Temple and Schur bounds for Cu₄ as a triangle with a dangling site

All 4 sites are Cu²⁺ (s = 1/2). H = Σ J Sᵢ·Sⱼ over 4 bonds (model values, cm⁻¹):
J = 90 on 3–4
J = 30 on 1–2, 1–3, 2–3
Bound E(S), the lowest energy of total spin S, and find the ground state's spin.

Bounds are rounded outwards (lower ones down, upper ones up), and the terms of Schur's sum are rounded up. Errors and differences come from the printed numbers.

With S(…) summing spins, H is H₀ = 90 S₃·S₄ + 30 S(1,3,4)·S₂ plus V = 30 S₁·S₃ − 30 S₂·S₄. If S(3,4) and S(1,3,4) have spins a and b, H₀ has Kambe's levels ε = 45 a(a+1) − 15 b(b+1) + 15 S(S+1) − 78.75. Piece by piece,
  30 S₁·S₃ ≥ −30×(1/2)×(1/2 + 1) = −22.5
  −30 S₂·S₄ ≥ −30×(1/2)×(1/2) = −7.5
So V ≥ −22.5 − 7.5 = −30.

By Weyl, a sector's nth level is at least its nth ε − 30; ρ is this bound for n = 2. Its first Kambe state has ⟨H⟩ = η ≥ E, where each bond of V adds J × projection factors × the dot product of the groups it joins. V's squared elements w to other states follow from 6j symbols, and only nonzero ones are listed. Temple gives E ≥ η − Σw/(ρ − η) if η < ρ. The Schur complement gives E ≥ L if L < ρ and Σ w/(ε − 30 − L) ≤ η − L.

S = 1, 3 multiplets: (a, b) = (0, 1/2) at ε = −60, (1, 3/2) at −15, (1, 1/2) at 30.
  η = −60 + 0 + 0 = −60, and ρ = −45.
  To (1, 3/2) at −15: w = 30²×1/6 = 150
  To (1, 1/2) at 30: w = (3×30 + 30)²×1/48 = 300
  Temple: E ≥ −60 − 450/15 ≥ −90.00.
  Schur: L = −70.22 works, as 150/25.22 + 300/70.22 ≤ 5.9477 + 4.2723 = 10.22 ≤ 10.22.

S = 0, 2 multiplets: (a, b) = (0, 1/2) at ε = −90, (1, 1/2) at 0.
  η = −90 + 0 + 0 = −90, and ρ = −30.
  Every w vanishes, so E = η.

Diagonalization certifies −65.585 ≤ E(1) ≤ −65.584. Errors from that upper end, relative to η − E ≈ −60 + 65.584 = 5.584, with Schur and Ritz keeping the lowest Kambe states exactly:
  Weyl: ≥ −90 (437%)
  Temple: ≥ −90.00 (437%)
  1 state: ≥ −70.22 (83%), ≤ −60 (100%)
  2 states: ≥ −66.08 (8.9%), ≤ −62.23 (60%)
Second-order perturbation theory, −60 − 150/45 − 300/90 ≈ −66.67, is too low by 19% of η − E.

For other spins Weyl gives E(2) ≥ 15 from (1, 3/2). So S = 0 is lowest, by between −65.585 + 90 = 24.415 and −65.584 + 90 = 24.416 cm⁻¹.